Which orbitals give the best lower bound from a few operators: H₅⁻ as a flat ring with equal angles and spacing 1.30 Å

H₅⁻, as a flat ring with equal angles and spacing 1.30 Å. We keep all 6 electrons, in 5 localized RHF/cc-pVDZ orbitals. Filled in the mean field: 1 = σ(H3–H4), 2 = σ(H1–H2), 3 = σ(H1–H5–H4). Empty: 4 = σ*(H2–H1–H5), 5 = s(H2) − s(H3) + s(H4) − s(H5).

Let a_p and b_p remove an up and a down electron from orbital p, and E_pq = a_p†a_q + b_p†b_q. Then H = Σ h_pq E_pq + ½ Σ (pq|rs) (E_pq E_rs − δ_qr E_ps) is defined by these rounded integrals, with h_pq = h_qp and (pq|rs) = (qp|rs) = (rs|pq). Any others are set to zero. That can drop small repulsion integrals, apart from their mean field, which we add to h. With that and the rounding, this H is only a model of the active space. Energies are in millihartree.
h11 = −1784, h22 = −1794, h33 = −1809, h44 = −1414, h55 = −1414, h12 = −90, h13 = −97, h23 = −102
(11|11) = 456, (11|22) = 311, (11|33) = 307, (11|44) = 307, (11|55) = 443, (22|22) = 462, (22|33) = 304, (22|44) = 417, (22|55) = 335, (33|33) = 469, (33|44) = 404, (33|55) = 350, (44|44) = 474, (44|55) = 343, (55|55) = 474
(12|12) = 38, (13|13) = 37, (14|14) = 42, (15|15) = 107, (23|23) = 34, (24|24) = 93, (25|25) = 54, (34|34) = 86, (35|35) = 59, (45|45) = 65
(11|12) = 28, (11|13) = 30, (11|14) = −56, (11|15) = −26, (11|23) = −22, (11|24) = 13, (11|25) = −51, (11|34) = −5, (11|35) = 57, (11|45) = 10, (22|12) = 24, (22|13) = −25, (22|14) = 42, (22|15) = −17, (22|23) = 27, (22|24) = 35, (22|25) = 64, (22|34) = −55, (22|35) = −4, (22|45) = 58, (33|12) = −29, (33|13) = 19, (33|14) = 14, (33|15) = 43, (33|23) = 20, (33|24) = −48, (33|25) = −12, (33|34) = 60, (33|35) = −53, (33|45) = −68, (44|12) = −10, (44|13) = −20, (44|14) = 49, (44|15) = 7, (44|23) = 42, (44|24) = −28, (44|25) = 39, (44|34) = −17, (44|35) = −43, (55|12) = 23, (55|13) = 34, (55|14) = −49, (55|15) = −7, (55|23) = −27, (55|24) = 27, (55|25) = −39, (55|34) = 17, (55|35) = 43
(12|13) = −12, (12|14) = −9, (12|15) = −46, (12|23) = −16, (12|24) = 37, (12|25) = 4, (12|34) = 3, (12|35) = 5, (12|45) = 33, (13|14) = −22, (13|15) = 41, (13|23) = −21, (13|24) = 10, (13|25) = −18, (13|34) = 19, (13|35) = 21, (13|45) = −24, (14|15) = 5, (14|23) = 25, (14|24) = −14, (14|25) = 33, (14|34) = −20, (14|35) = −27, (14|45) = 7, (15|23) = −3, (15|25) = 2, (15|34) = 4, (15|35) = 6, (15|45) = −48, (23|24) = −38, (23|25) = 12, (23|34) = −26, (23|35) = −18, (24|25) = 28, (24|34) = 10, (24|35) = 15, (24|45) = 39, (25|34) = −15, (25|35) = −24, (25|45) = 27, (34|35) = −33, (34|45) = −43, (35|45) = 17

E₀ is the lowest energy of this finite-basis H for 6 electrons with total spin 0. ⟨H⟩ is linear in the moments γ_pq = ⟨E_pq⟩ and Γ(pq|rs) = ⟨E_pq E_rs⟩ − δ_qr γ_ps, the spin-free one- and two-electron reduced density matrices (RDMs). As H is real, we can take the state to be real, with γ_pq = γ_qp and Γ(pq|rs) = Γ(rs|pq) = Γ(qp|sr). Minimizing ⟨H⟩ over all values of the moments that meet a chosen set of necessary conditions is a semidefinite program, and gives a lower bound (the variational 2-RDM method, or bootstrap).

Our operators are the excitations E_pq, the triplet excitations M_pq = √6 b_p†a_q, the singlet pairs S_pq = b_q a_p + b_p a_q, the triplet pairs T_pq = √6 a_q a_p, the hole pairs S† and T†, and c_p = √2 a_p and c†. The square roots only clear fractions. Averaging a state over all directions of its spin leaves γ and Γ unchanged, so we always do so, for trial states too. Then γ and Γ determine the averages of our operators' products. Normal ordering gives
⟨E_pq†E_rs⟩ = δ_pr γ_qs + Γ(qp|rs)
⟨T_pq†T_rs⟩ = Γ(pr|qs) − Γ(ps|qr)
For holes, add 2δ_pq w_rs + 2δ_rs w_pq − δ_ps w_rq − δ_rq w_ps to each Γ(pq|rs), where w = δ − γ.

The N-representability conditions that we impose are:
- Sum rules, two for the number of electrons and one for the total spin: Σ γ_pp = 6, Σ_r Γ(pq|rr) = 5γ_pq and Σ_r Γ(pr|rq) = −γ_pq.
- Box bounds: 0 ≤ γ_pp ≤ 2, 0 ≤ Γ(pp|qq) ≤ 4, and any other γ is within ±1 and Γ within ±2.
- ⟨A†A⟩ ≥ 0 for each single operator A above.
- The square O†O has ⟨O†O⟩ ≥ 0 for every real combination O of the operators in a chosen basis, so that their moment matrix ⟨A†B⟩ is positive semidefinite. It has a block for each type of operator, and the constant 1 counts as type E. Complete blocks give the P (S, T), Q (S†, T†) and G (E, M) conditions.

This H is small enough to diagonalize, so we do that first. To make a trial state, we take the main kets of the exact lowest state, and optimize and round their amplitudes. This trial state, which we don't normalize, gives an upper bound. In its kets, pq creates the singlet pair a_p†b_q† + a_q†b_p†, and pp creates a_p†b_p†.
ψ = 200|11 22 33⟩ − 21|22 33 55⟩ − 18|11 33 44⟩ − 16|11 22 44⟩ − 10|11 22 55⟩ + 8|11 22 45⟩ − 8|11 33 55⟩ − 7|11 33 45⟩ − 7|14 25 33⟩ − 6|11 23 55⟩ + 6|14 22 35⟩ − 5|13 22 44⟩ − 5|22 33 44⟩ − 4|12 33 44⟩ − 3|11 24 35⟩ + 3|11 25 34⟩ + 2|11 23 44⟩ + 2|11 44 55⟩ + 2|22 44 55⟩ + 2|33 44 55⟩
Its energy is U ≈ −5967.667, and its correlation energy, counted from its first ket, is 51. The orbitals hold 1.97, 1.97, 1.97, 0.05 and 0.05 electrons, each rounded separately. By the gap we mean U minus the lower bound, and by a gain or loss a rise or fall of the lower bound. We also solve with complete blocks beforehand, and use that bound and E₀ to judge our progress and decide when to stop.

We start with these operators in the basis:
Complete blocks: M, S, S†
The bound is then −6090.5.

A complete block is the same condition in any orbitals, but a few operators are not, and nor are the box bounds. We add up to 18 operators in these orbitals, and then start again in delocalized orbitals that span the same space. To set that budget, we made a first run in each set of orbitals, not shown here. Each could go past 9 operators while its gap was still large, but had to stop once it had 21 or more. They added 22 and 18 respectively. We took the smallest number, but at least 9. At each step we look for single operators or small groups that would rule out the current minimizer, and shortlist them, mainly by cheap estimates that use ψ. We try each candidate by solving again, and keep the one that raises the bound most per operator. Those that we show or work through are picked afterwards: the winner, and a sample that favours large gains and violations. Choices are made before rounding, and ties or very near ties are broken arbitrarily. Gains, losses and computed bounds follow from the rounded gaps, so a very small gain or loss shows as zero. Moments, matrix entries, weights and other diagnostics are each rounded from unrounded values, so they can disagree in the last digits, or show as zero when small. Numbers are computed in floating point unless they are called proved. Proved bounds are rounded outwards, and the windows between them come from the printed numbers, as do percentages. By the minimizer we mean the optimal moments, taken near their analytic centre if they aren't unique.

The dual solution is a certificate: it writes ⟨H⟩ as the bound plus nonnegative terms, such as weighted squares. A term's slack is its value in ψ, so the slacks add up to the gap and show where the bound, or ψ, falls short. In a tight certificate, an operator's square can therefore have a large weight only if the operator nearly annihilates ψ. A certificate's split into squares isn't unique, so squares that we quote in different places can come from different splits. If a square averages to −v at the minimizer, forcing it up to zero should raise the bound by about kv²/2, where k is its stiffness. A new operator often gains more than that, since it allows other squares too. One extra solve gives the stiffness of every square: 1/k = gᵀ(∇²Φ)⁻¹g, where g is the gradient of that average with respect to the independent moments, and Φ = −μ Σ log det is the interior-point solver's barrier, summed over the blocks and scalar inequalities, at the central path's point with μ = gap/200.

Step 1. The gap is 122.8. We try 22 candidates, and show 8.
Terms with most slack, taking at most one from each block: the square of M25 − 0.96 M14 − 0.71 M35 + 0.31 M41 + … with weight 25 has 35; the square of S33† + 0.96 S22† + 0.75 S23† + 0.51 S11† + … with weight 40 has 9.
(a) The minimizer has Γ(24|35) = −0.79 (−0.09 in ψ; coefficient 30 in ⟨H⟩, counting every term with this moment) and Γ(25|34) = 0.79 (0.09 in ψ; coefficient −30 in ⟨H⟩). For A = T12†, B = T23† and C = T45†,
⟨A†A⟩ = 6 − 3γ11 − 3γ22 + Γ(11|22) − Γ(12|21) = 0.18
⟨A†B⟩ = 3γ13 + Γ(12|23) − Γ(13|22) = −0.03, ⟨B†B⟩ = 6 − 3γ22 − 3γ33 + Γ(22|33) − Γ(23|32) = 0.29
⟨A†C⟩ = Γ(14|25) − Γ(15|24) = −1.42, ⟨B†C⟩ = Γ(24|35) − Γ(25|34) = −1.58, ⟨C†C⟩ = 6 − 3γ44 − 3γ55 + Γ(44|55) − Γ(45|54) = 4.77
So O = A + B + 0.5C has ⟨O†O⟩ = −1.4, against 1.1 in ψ.
Adding T12†, T23† and T45† would give the enlarged matrix the lowest eigenvalue −0.63, whose eigenvector's square has stiffness 90, which suggests a gain of 18. They gain 22.2.
(b) The minimizer has Γ(24|35) = −0.79 (−0.09 in ψ; coefficient 30 in ⟨H⟩) and Γ(25|34) = 0.79 (0.09 in ψ; coefficient −30 in ⟨H⟩). For A = T12†, B = T13†, C = T23† and D = T45†,
⟨A†A⟩ = 6 − 3γ11 − 3γ22 + Γ(11|22) − Γ(12|21) = 0.18
⟨A†B⟩ = −3γ23 + Γ(11|23) − Γ(12|31) = 0.02, ⟨B†B⟩ = 6 − 3γ11 − 3γ33 + Γ(11|33) − Γ(13|31) = 0.19
⟨A†C⟩ = 3γ13 + Γ(12|23) − Γ(13|22) = −0.03, ⟨B†C⟩ = −3γ12 + Γ(12|33) − Γ(13|32) = 0.02, ⟨C†C⟩ = 6 − 3γ22 − 3γ33 + Γ(22|33) − Γ(23|32) = 0.29
⟨A†D⟩ = Γ(14|25) − Γ(15|24) = −1.42, ⟨B†D⟩ = Γ(14|35) − Γ(15|34) = 1.39, ⟨C†D⟩ = Γ(24|35) − Γ(25|34) = −1.58, ⟨D†D⟩ = 6 − 3γ44 − 3γ55 + Γ(44|55) − Γ(45|54) = 4.77
So O = A − B + C + 0.8D has ⟨O†O⟩ = −3.5, against 2.8 in ψ.
Adding T12†, T13†, T23† and T45† would give eigenvalue −1.0 and stiffness 120, so we expect 60. They gain 54.2.
Gains from other candidates: E15, E24, E35 and E42 → 29.1; E23, E32, E45 and E54 → 6.4; E25, E41 and E43 → 14.8; T12, T13, T23 and T45 → 18.0; T25† and T34† → 4.5; T34† and T35† → 13.4.
We keep T12†, T13†, T23† and T45†. The new certificate has T45† in the square of T12† − 0.93 T13† + 0.87 T23† + 0.44 T45†, with weight 37, and its cross terms with T45† supply 32 of the coefficient 66 of Γ(14|25) in ⟨H⟩.

Step 2. The gap is 68.6. We try 22 candidates, and show 11.
Terms with most slack: the square of T12† − 0.93 T13† + 0.87 T23† + 0.44 T45† with weight 37 has 26; the square of M45 + 0.71 M22 + 0.66 M55 − 0.52 M24 + … with weight 23 has 7.
(a) The minimizer has Γ(33|45) = 0.20 (0.02 in ψ; coefficient −136 in ⟨H⟩), Γ(22|45) = −0.18 (−0.02 in ψ; coefficient 116 in ⟨H⟩), Γ(45|54) = −0.19 (0.00 in ψ; coefficient 65 in ⟨H⟩), γ22 = 1.86, γ33 = 1.85, γ44 = 0.20, Γ(22|22) = 1.81, Γ(22|33) = 3.59 and Γ(33|33) = 1.79. For O = E54 + 0.6 E22 − 0.6 E33,
⟨O†O⟩ = [γ44 + Γ(45|54)] + 0.36[γ22 + Γ(22|22)] + 0.36[γ33 + Γ(33|33)] + 1.2Γ(22|45) − 1.2Γ(33|45) − 0.72Γ(22|33) = 0.01 + 1.32 + 1.31 − 0.22 − 0.24 − 2.58 = −0.40, against 0.044 in ψ.
Adding E22, E33 and E54 would give eigenvalue −0.23 and stiffness 200, so we expect 5.3. They gain 9.7.
(b) The minimizer has γ44 = 0.20 (0.05 in ψ) and γ55 = 0.19 (0.05 in ψ). For A = T34† and B = T35†,
⟨A†A⟩ = 6 − 3γ33 − 3γ44 + Γ(33|44) − Γ(34|43) = 0
⟨A†B⟩ = −3γ45 + Γ(33|45) − Γ(34|53) = 0.34, ⟨B†B⟩ = 6 − 3γ33 − 3γ55 + Γ(33|55) − Γ(35|53) = 0.04
So O = A − 0.9B has ⟨O†O⟩ = −0.58, against 0.037 in ψ.
Adding T34† and T35† would give eigenvalue −0.36 and stiffness 93, so we expect 6.0. They gain 14.3, and separately they gain 2.4 and 0.1.
(c) The minimizer has Γ(23|55) = 0.19 (0.01 in ψ; coefficient −54 in ⟨H⟩) and Γ(25|53) = −0.12 (−0.01 in ψ; coefficient −48 in ⟨H⟩). For A = T25, B = T35 and C = T14,
⟨A†A⟩ = Γ(22|55) − Γ(25|52) = 0.20
⟨A†B⟩ = Γ(23|55) − Γ(25|53) = 0.31, ⟨B†B⟩ = Γ(33|55) − Γ(35|53) = 0.17
⟨A†C⟩ = Γ(12|45) − Γ(15|42) = −0.19, ⟨B†C⟩ = Γ(13|45) − Γ(15|43) = 0.20, ⟨C†C⟩ = Γ(11|44) − Γ(14|41) = 0.34
So O = A − B + 0.6C has ⟨O†O⟩ = −0.60, against 0.20 in ψ.
Adding T14, T25 and T35 would give eigenvalue −0.25 and stiffness 110, so we expect 3.4. They gain 5.2.
Gains from other candidates: E22, E33 and E45 → 9.6; E23, E32 and E45 → 3.4; E23, E44 and E55 → 5.1; E32 and E45 → 1.9; T14†, T25† and T35† → 17.5; T15† → 2.4; T34† → 2.4; T35† → 0.1.
We keep T34† and T35†. Since T35† puts an electron into the nearly full σ(H1–H5–H4), it nearly annihilates ψ, and its square averages to only 0.051 there. The new certificate has T35† in the square of T34† − 0.8 T35† + 0.16 T23† + 0.08 T13† + …, with weight 49, and its cross terms with T35† supply −78 of the coefficient −136 of Γ(33|45) in ⟨H⟩.

Step 3. The gap is 54.3. We try 22 candidates, and show 8.
Slack in each block or other part of the certificate, leaving out any that rounds to zero: single operators 2, M 21, S 3, S† 7, T† 21.
(a) The minimizer has γ44 = 0.15 (0.05 in ψ) and γ55 = 0.15 (0.05 in ψ). For A = T24† and B = T35†,
⟨A†A⟩ = 6 − 3γ22 − 3γ44 + Γ(22|44) − Γ(24|42) = 0
⟨A†B⟩ = Γ(23|45) − Γ(25|43) = −0.14, ⟨B†B⟩ = 6 − 3γ33 − 3γ55 + Γ(33|55) − Γ(35|53) = 0.09
So O = A + 0.7B has ⟨O†O⟩ = −0.15, against 0.064 in ψ.
Adding T24† would give eigenvalue −0.16 and stiffness 120, so we expect 1.5. It gains 3.7.
(b) The minimizer has γ55 = 0.15 (0.05 in ψ) and Γ(22|33) = 3.66 (3.87 in ψ). For A = T15†, B = T23† and C = T45†,
⟨A†A⟩ = 6 − 3γ11 − 3γ55 + Γ(11|55) − Γ(15|51) = 0
⟨A†B⟩ = Γ(12|53) − Γ(13|52) = −0.11, ⟨B†B⟩ = 6 − 3γ22 − 3γ33 + Γ(22|33) − Γ(23|32) = 0.10
⟨A†C⟩ = −3γ14 + Γ(14|55) − Γ(15|54) = −0.02, ⟨B†C⟩ = Γ(24|35) − Γ(25|34) = −0.72, ⟨C†C⟩ = 6 − 3γ44 − 3γ55 + Γ(44|55) − Γ(45|54) = 5.40
So O = A + B + 0.1C has ⟨O†O⟩ = −0.21, against 0.050 in ψ.
Adding T15† would give eigenvalue −0.15 and stiffness 140, so we expect 1.6. It gains 2.6.
(c) The minimizer has γ55 = 0.15 (0.05 in ψ) and γ44 = 0.15 (0.05 in ψ). For A = T14†, B = T25† and C = T35†,
⟨A†A⟩ = 6 − 3γ11 − 3γ44 + Γ(11|44) − Γ(14|41) = 0.09
⟨A†B⟩ = Γ(12|45) − Γ(15|42) = −0.25, ⟨B†B⟩ = 6 − 3γ22 − 3γ55 + Γ(22|55) − Γ(25|52) = 0.07
⟨A†C⟩ = Γ(13|45) − Γ(15|43) = 0.18, ⟨B†C⟩ = −3γ23 + Γ(23|55) − Γ(25|53) = 0.12, ⟨C†C⟩ = 6 − 3γ33 − 3γ55 + Γ(33|55) − Γ(35|53) = 0.09
So O = A + B − 0.8C has ⟨O†O⟩ = −0.76, against 0.14 in ψ.
Adding T14† and T25† would give eigenvalue −0.33 and stiffness 140, so we expect 7.6. They gain 13.0, and separately they gain 1.2 and 1.1.
Gains from other candidates: E15, E24 and E51 → 2.9; E21, E23 and E45 → 4.1; E25 and E41 → 0.4; E25, E41 and E43 → 3.0; T14, T25 and T35 → 3.0.
We keep T14† and T25†. Since T14† puts an electron into the nearly full σ(H3–H4), it nearly annihilates ψ, and its square averages to only 0.063 there. The new certificate has T14† in the square of T25† + 0.91 T14† − 0.67 T35† − 0.65 T34† + …, with weight 25, and its cross terms with T14† supply 46 of the coefficient 66 of Γ(12|45) in ⟨H⟩.

Step 4. The gap is 41.3. We try 17 candidates, and show 6.
Terms with most slack: the square of T12† + 0.99 T23† − 0.96 T13† + 0.33 T45† + … with weight 40 has 13; the square of M25 − 0.95 M22 + 0.6 M24 − 0.51 M13 + … with weight 16 has 2.9.
The off-diagonal moments that lower the minimizer's energy most, relative to ψ, are Γ(14|25) = −0.37 (−0.13 in ψ; coefficient 66 in ⟨H⟩), Γ(14|35) = 0.30 (0.12 in ψ; coefficient −54 in ⟨H⟩), Γ(25|34) = 0.32 (0.09 in ψ; coefficient −30 in ⟨H⟩) and Γ(24|35) = −0.31 (−0.09 in ψ; coefficient 30 in ⟨H⟩).
add | lowest eigenvector of the enlarged matrix | eigenvalue −v | eigenvector's square in ψ | k | kv²/2 | gain
E21, E23, E54 | 0.7 E23 + 0.6 E54 − 0.4 E21 | −0.021 | 0.035 | 280 | 0.1 | 0.1
E25, E41, E43 | E25 + 0.2 E41 − 0.2 E43 | −0.067 | 0.061 | 810 | 1.8 | 1.3
E31, E32, E45 | 0.7 E45 + 0.6 E32 − 0.4 E31 | −0.020 | 0.029 | 420 | 0.1 | 0.1
T14, T24, T35 | 0.7 T24 + 0.5 T35 − 0.4 T14 | −0.026 | 0.087 | 160 | 0.1 | 0.1
T15† | 0.7 T15† + 0.6 T23† + 0.2 T13† + 0.2 T34† + … | −0.13 | 0.019 | 130 | 1.1 | 2.6
T24† | 0.8 T24† + 0.4 T35† − 0.3 T14† − 0.3 T23† + … | −0.18 | 0.032 | 170 | 2.8 | 6.6
We keep T24†, which puts a triplet pair into σ(H1–H2) and σ*(H2–H1–H5).

In tables, O combines the new operators, and perhaps some already in the basis, so that its square has a negative average at the minimizer.

Step 5, showing only what we keep:
step | gap | add | O | ⟨O†O⟩ | in ψ | gain
5 | 34.7 | T15† | T15† + 0.8 T23† + 0.6 T13† | −0.16 | 0.022 | 2.3

Step 6. The gap is 32.4. We try 12 candidates, and show 5.
Slack by part: M 6.7, S 3.7, S† 3.3, T† 18.7.
Gains from some candidates: E14, E34 and E52 → 0.5; E14, E35 and E53 → 0.2; E14 and E53 → 0.0; E15, E24 and E51 → 0.0; E25, E41 and E43 → 1.9.
A larger group can help where its members can't. So when progress is slow, we may also add many of a block's operators at once, and repeatedly drop those that the certificate needs least. Of the groups along the way that are small enough for one step (never over 14) and keep over 15% of the gain that the pruning starts with, we take the one that gains most per operator. Blocks that are hardly violated or lack fewer than four operators are left out. A dash means that the operators added gain too little to be worth pruning, or that pruning left no such group.
block | lowest eigenvalue if complete | missing operators | gain from all | group left by pruning | its gain | per operator
E | −0.22 | 26 | 28.7 | E15, E24, E25, E34, E35, E41, E42, E43 | 11.3 | 1.4
We keep E15, E24, E25, E34, E35, E41, E42 and E43.

With 18 operators added, the bound is −5988.81 and the gap is 21.14.

The sum-of-squares certificate for the conditions that we chose, rounded to rational numbers and verified in exact arithmetic, proves E₀ ≥ −5988.81. These are some of its main squares:
weight | operator | slack
74 | S33† + 0.61 S34† − 0.5 S35† + 0.31 S13† + … | 0.2
59 | S55 + 0.45 S44 − 0.32 S14 + 0.24 S35 + … | 1.0
32 | M15 + 0.46 M24 − 0.39 M34 + 0.29 M22 + … | 0.9

With the trial state, we have proved −5988.81 ≤ E₀ ≤ −5967.66, a window of 21.15, or 41% of ψ's correlation energy. Our earlier diagonalization gave E₀ ≈ −5968.05, so the lower bound is off by 20.76 and the upper by 0.39.

Now take delocalized orbitals. In terms of the first set of orbitals χ, they are:
1 = s(H1) + s(H2) + s(H3) + s(H4) + s(H5) ≈ 0.54χ1 + 0.57χ2 + 0.62χ3
2 = s(H1) − s(H3) − s(H4) ≈ −0.83χ1 + 0.47χ2 + 0.29χ3
3 = s(H2) + s(H3) − s(H4) − s(H5) ≈ 0.12χ1 + 0.67χ2 − 0.73χ3
4 = s(H2) − s(H3) + s(H4) − s(H5) ≈ χ5
5 = s(H1) − s(H2) − s(H5) ≈ −χ4
The integrals are rounded afresh, so E₀ may change a little:
h11 = −1989, h22 = −1699, h33 = −1699, h44 = −1414, h55 = −1414
(11|11) = 395, (11|22) = 364, (11|33) = 364, (11|44) = 390, (11|55) = 390, (22|22) = 372, (22|33) = 317, (22|44) = 369, (22|55) = 369, (33|33) = 372, (33|44) = 369, (33|55) = 369, (44|44) = 474, (44|55) = 343, (55|55) = 474
(12|12) = 103, (13|13) = 103, (14|14) = 60, (15|15) = 60, (23|23) = 27, (24|24) = 80, (25|25) = 80, (34|34) = 80, (35|35) = 80, (45|45) = 65
(22|15) = 39, (22|25) = 20, (22|34) = −20, (33|15) = −39, (33|25) = −20, (33|34) = 20, (44|12) = −76, (44|25) = −58, (44|34) = −58, (55|12) = 76, (55|25) = 58, (55|34) = 58
(12|25) = 73, (12|34) = 73, (13|24) = 73, (13|35) = −73, (13|45) = −75, (14|23) = 39, (14|24) = −36, (14|35) = −36, (15|25) = 36, (15|34) = −36, (23|24) = −20, (23|35) = −20, (24|35) = −28, (24|45) = −58, (25|34) = 28, (35|45) = 58

As before, we first diagonalize H, solve with complete blocks, and make a trial state:
ψ = 200|11 22 33⟩ − 15|11 22 44⟩ − 15|11 22 55⟩ − 15|11 33 44⟩ − 15|11 33 55⟩ − 9|12 33 44⟩ + 9|12 33 55⟩ − 9|13 22 45⟩ − 9|22 33 44⟩ − 9|22 33 55⟩ + 5|11 24 35⟩ − 5|11 25 34⟩ + 4|11 44 55⟩
Its energy is U ≈ −5971.391, and its correlation energy, counted from its first ket, is 50. The orbitals hold 1.98, 1.96, 1.96, 0.05 and 0.05 electrons.

With the same starting basis, the bound is −6102.4.

Steps 1 and 2, showing only what we keep:
step | gap | add | O | ⟨O†O⟩ | in ψ | gain
1 | 131.0 | T23†, T45† | T23† − 0.5 T45† | −1.2 | 1.2 | 50.7
2 | 80.3 | T15†, T25† | T25† + 0.9 T15† | −0.65 | 0.031 | 15.2

Step 3. The gap is 65.1. We try 24 candidates, and show 9.
(a) The minimizer has Γ(25|34) = −0.68 (−0.15 in ψ; coefficient 56 in ⟨H⟩), γ33 = 1.85, γ55 = 0.18, Γ(25|52) = −0.06 and Γ(34|43) = −0.03. For O = E25 + 0.3 E43,
⟨O†O⟩ = [γ55 + Γ(25|52)] + 0.09[γ33 + Γ(34|43)] + 0.6Γ(25|34) = 0.120 + 0.164 − 0.408 = −0.124, against 0.11 in ψ.
Adding E25 and E43 would give eigenvalue −0.12 and stiffness 510, so we expect 3.7. They gain 3.7.
(b) The minimizer has γ44 = 0.21 (0.05 in ψ) and Γ(13|54) = 0.20 (0.02 in ψ; coefficient −150 in ⟨H⟩). For A = T34† and B = T15†,
⟨A†A⟩ = 6 − 3γ33 − 3γ44 + Γ(33|44) − Γ(34|43) = 0.05
⟨A†B⟩ = Γ(13|54) − Γ(14|53) = 0.33, ⟨B†B⟩ = 6 − 3γ11 − 3γ55 + Γ(11|55) − Γ(15|51) = 0.12
So O = A − 0.9B has ⟨O†O⟩ = −0.45, against 0.031 in ψ.
Adding T34† would give eigenvalue −0.32 and stiffness 98, so we expect 5.0. It gains 7.7.
Gains from other candidates: E14 and E32 → 1.1; E25, E34 and E43 → 7.8; E25, E34 and E52 → 5.7; E34 and E52 → 1.2; T15, T25 and T34 → 1.7; T13† → 2.1; T24† → 0.1.
We keep T34†.

Step 4. The gap is 57.4. We try 22 candidates, and show 10.
Slack by part: single operators 2, M 19, S 4, S† 7, T† 25.
Terms with most slack: the square of T23† − 0.23 T45† with weight 114 has 22; the square of M45 + 0.41 M24 − 0.41 M13 − 0.35 M32 + … with weight 25 has 5.
(a) The minimizer has γ44 = 0.19 (0.05 in ψ) and Γ(12|44) = 0.18 (0.02 in ψ; coefficient −152 in ⟨H⟩). For A = T24† and B = T14†,
⟨A†A⟩ = 6 − 3γ22 − 3γ44 + Γ(22|44) − Γ(24|42) = 0
⟨A†B⟩ = −3γ12 + Γ(12|44) − Γ(14|42) = 0.33, ⟨B†B⟩ = 6 − 3γ11 − 3γ44 + Γ(11|44) − Γ(14|41) = 0.07
So O = A − 0.9B has ⟨O†O⟩ = −0.54, against 0.031 in ψ.
Adding T14† and T24† would give eigenvalue −0.34 and stiffness 76, so we expect 4.4. They gain 8.6, and separately they gain 0.3 and 0.9.
(b) The minimizer has γ44 = 0.19 (0.05 in ψ) and γ55 = 0.16 (0.05 in ψ). For A = T35† and B = T14†,
⟨A†A⟩ = 6 − 3γ33 − 3γ55 + Γ(33|55) − Γ(35|53) = 0
⟨A†B⟩ = Γ(13|45) − Γ(15|43) = 0.26, ⟨B†B⟩ = 6 − 3γ11 − 3γ44 + Γ(11|44) − Γ(14|41) = 0.07
So O = A − 0.9B has ⟨O†O⟩ = −0.41, against 0.031 in ψ.
Adding T14† and T35† would give eigenvalue −0.25 and stiffness 160, so we expect 5.0. They gain 8.1, and separately they gain 0.3 and 0.1.
(c) The minimizer has Γ(25|43) = −0.14 (0.02 in ψ; coefficient 56 in ⟨H⟩), Γ(23|45) = 0.15 (0.01 in ψ; coefficient 0 in ⟨H⟩), Γ(22|44) = 0.13, Γ(24|42) = −0.04, Γ(33|55) = 0.05 and Γ(35|53) = −0.02. For O = T35 − 0.8 T24,
⟨O†O⟩ = [Γ(33|55) − Γ(35|53)] + 0.64[Γ(22|44) − Γ(24|42)] − 1.6[Γ(23|45) − Γ(25|43)] = 0.07 + 0.11 − 0.46 = −0.28, against 0.15 in ψ.
Adding T24 and T35 would give eigenvalue −0.16 and stiffness 99, so we expect 1.3. They gain 2.5.
Gains from other candidates: E14, E24 and E32 → 2.8; E25, E34 and E43 → 10.1; E25 and E43 → 3.3; E32 and E45 → 2.5; T12† → 3.9; T13†, T24† and T35† → 10.9; T14† → 0.3.
We keep T14† and T24†.

Step 5. The gap is 48.8. We try 22 candidates, and show 10.
(a) The minimizer has γ55 = 0.14 (0.05 in ψ) and γ44 = 0.15 (0.05 in ψ). For A = T35† and B = T14†,
⟨A†A⟩ = 6 − 3γ33 − 3γ55 + Γ(33|55) − Γ(35|53) = 0
⟨A†B⟩ = Γ(13|45) − Γ(15|43) = 0.23, ⟨B†B⟩ = 6 − 3γ11 − 3γ44 + Γ(11|44) − Γ(14|41) = 0.07
So O = A − 0.9B has ⟨O†O⟩ = −0.36, against 0.031 in ψ.
Adding T35† would give eigenvalue −0.24 and stiffness 150, so we expect 4.3. It gains 8.0.
(b) The minimizer has Γ(25|43) = −0.08 (0.02 in ψ; coefficient 56 in ⟨H⟩) and Γ(23|45) = 0.09 (0.01 in ψ; coefficient 0 in ⟨H⟩). For A = T35, B = T24 and C = T14,
⟨A†A⟩ = Γ(33|55) − Γ(35|53) = 0.12
⟨A†B⟩ = Γ(23|45) − Γ(25|43) = 0.17, ⟨B†B⟩ = Γ(22|44) − Γ(24|42) = 0.13
⟨A†C⟩ = Γ(13|45) − Γ(15|43) = 0.23, ⟨B†C⟩ = Γ(12|44) − Γ(14|42) = 0.06, ⟨C†C⟩ = Γ(11|44) − Γ(14|41) = 0.30
So O = A − 0.6B − 0.5C has ⟨O†O⟩ = −0.16, against 0.14 in ψ.
Adding T14, T24 and T35 would give eigenvalue −0.10 and stiffness 130, so we expect 0.7. They gain 1.5.
(c) The minimizer has Γ(11|33) = 3.68 (3.89 in ψ) and γ44 = 0.15 (0.05 in ψ). For A = T13† and B = T24†,
⟨A†A⟩ = 6 − 3γ11 − 3γ33 + Γ(11|33) − Γ(13|31) = 0.01
⟨A†B⟩ = Γ(12|34) − Γ(14|32) = −0.09, ⟨B†B⟩ = 6 − 3γ22 − 3γ44 + Γ(22|44) − Γ(24|42) = 0.04
So O = A + 0.8B has ⟨O†O⟩ = −0.11, against 0.030 in ψ.
Adding T13† would give eigenvalue −0.088 and stiffness 84, so we expect 0.3. It gains 0.7.
Gains from other candidates: E14 and E32 → 0.6; E15, E34 and E52 → 8.7; E24, E35 and E42 → 4.1; E25, E34 and E52 → 5.9; E34 and E52 → 2.9; T14 and T35 → 0.2; T12† → 2.0.
We keep T35†. The new certificate has T35† in the square of T35† − 0.48 T14† − 0.34 T24†, with weight 44, and its cross terms with T35† supply −42 of the coefficient −150 of Γ(13|45) in ⟨H⟩.

Step 6. The gap is 40.8. We try 14 candidates, and show 7.
Terms with most slack: the square of T23† − 0.21 T45† with weight 112 has 16.
(a) The minimizer has Γ(25|34) = −0.55 (−0.15 in ψ; coefficient 56 in ⟨H⟩), γ33 = 1.89, γ44 = 0.14, γ55 = 0.14, Γ(25|43) = −0.03, Γ(25|52) = −0.05, Γ(34|34) = −0.20 and Γ(34|43) = −0.05. For O = E25 + 0.5 E34 + 0.3 E43,
⟨O†O⟩ = [γ55 + Γ(25|52)] + 0.25[γ44 + Γ(34|43)] + 0.09[γ33 + Γ(34|43)] + Γ(25|43) + 0.6Γ(25|34) + 0.3Γ(34|34) = 0.090 + 0.023 + 0.166 − 0.030 − 0.330 − 0.060 = −0.141, against 0.094 in ψ.
Adding E25, E34 and E43 would give eigenvalue −0.10 and stiffness 750, so we expect 3.8. They gain 4.5.
(b) The minimizer has Γ(11|33) = 3.67 (3.89 in ψ) and γ44 = 0.14 (0.05 in ψ). For A = T13† and B = T24†,
⟨A†A⟩ = 6 − 3γ11 − 3γ33 + Γ(11|33) − Γ(13|31) = 0
⟨A†B⟩ = Γ(12|34) − Γ(14|32) = −0.10, ⟨B†B⟩ = 6 − 3γ22 − 3γ44 + Γ(22|44) − Γ(24|42) = 0.05
So O = A + 0.8B has ⟨O†O⟩ = −0.13, against 0.030 in ψ.
Adding T13† would give eigenvalue −0.14 and stiffness 190, so we expect 1.9. It gains 4.3.
Gains from other candidates: E24, E35 and E42 → 4.2; E24 and E53 → 1.7; E25 and E43 → 1.8; E34 and E52 → 1.5; T12† → 4.2.
We keep T13†.

Step 7. The gap is 36.5. We try 12 candidates, and show 7.
Slack by part: M 9.5, S 4.0, S† 2.8, T† 20.2.
Off the diagonal, the energy is lowered most by Γ(24|35) = 0.52 (0.15 in ψ; coefficient −56 in ⟨H⟩), Γ(25|34) = −0.52 (−0.15 in ψ; coefficient 56 in ⟨H⟩), Γ(13|24) = −0.05 (0.00 in ψ; coefficient 146 in ⟨H⟩) and Γ(35|35) = −0.22 (−0.15 in ψ; coefficient 80 in ⟨H⟩).
add | eigenvector | −v | in ψ | k | kv²/2 | gain
E14, E32 | 0.7 E14 − 0.7 E32 | −0.024 | 0.020 | 560 | 0.2 | 0.3
E24, E35, E42 | 0.9 E35 − 0.4 E24 − 0.3 E42 | −0.10 | 0.081 | 770 | 3.9 | 3.9
E24, E35, E53 | 0.8 E24 − 0.5 E35 − 0.3 E53 | −0.10 | 0.083 | 740 | 3.7 | 3.9
E25, E34, E43 | 0.8 E25 + 0.4 E34 + 0.3 E43 | −0.10 | 0.081 | 790 | 4.0 | 4.6
E25, E34, E52 | 0.9 E34 + 0.4 E25 + 0.3 E52 | −0.090 | 0.078 | 700 | 2.8 | 2.9
E35, E42 | E35 − 0.3 E42 | −0.064 | 0.085 | 780 | 1.6 | 1.7
T12† | 0.7 T12† + 0.6 T34† + 0.3 T25† − 0.09 T15† | −0.11 | 0.026 | 210 | 1.3 | 2.9
We keep T12†.

Steps 8 and 9, showing only what we keep:
step | gap | add | O | ⟨O†O⟩ | in ψ | gain
8 | 33.6 | E24, E35, E42, E53 | E24 − E35 + 0.4 E42 − 0.4 E53 | −0.45 | 0.25 | 8.3
9 | 25.31 | E25, E34, E43, E52 | E25 + E34 + 0.4 E43 + 0.4 E52 | −0.80 | 0.25 | 15.98

With 18 operators added, the bound is −5980.72 and the gap is 9.33.

The sum-of-squares certificate for the conditions that we chose, rounded to rational numbers and verified in exact arithmetic, proves E₀ ≥ −5980.73. These are some of its main squares:
weight | operator | slack
60 | E24 − E35 + 0.2 E42 − 0.2 E53 | 0.6
60 | E34 + E25 + 0.2 E52 + 0.2 E43 | 0.6
51 | S55 + 0.53 S44 + 0.42 S25 + 0.41 S34 + … | 0.4

With the trial state, we have proved −5980.73 ≤ E₀ ≤ −5971.39, a window of 9.34, or 19% of ψ's correlation energy. Our earlier diagonalization gave E₀ ≈ −5971.81, so the lower bound is off by 8.92 and the upper by 0.42.

Each set of orbitals has its own trial state, and complete blocks would leave them gaps of 3.72 and 3.68. So to compare them, we give how far each gap is above that:
operators added, at most | localized orbitals | delocalized orbitals
0 | 119.1 | 127.3
4 | 64.9 | 61.4
7 | 50.6 | 45.1
11 | 28.7 | 29.9
14 | 28.7 | 21.63
18 | 17.42 | 5.65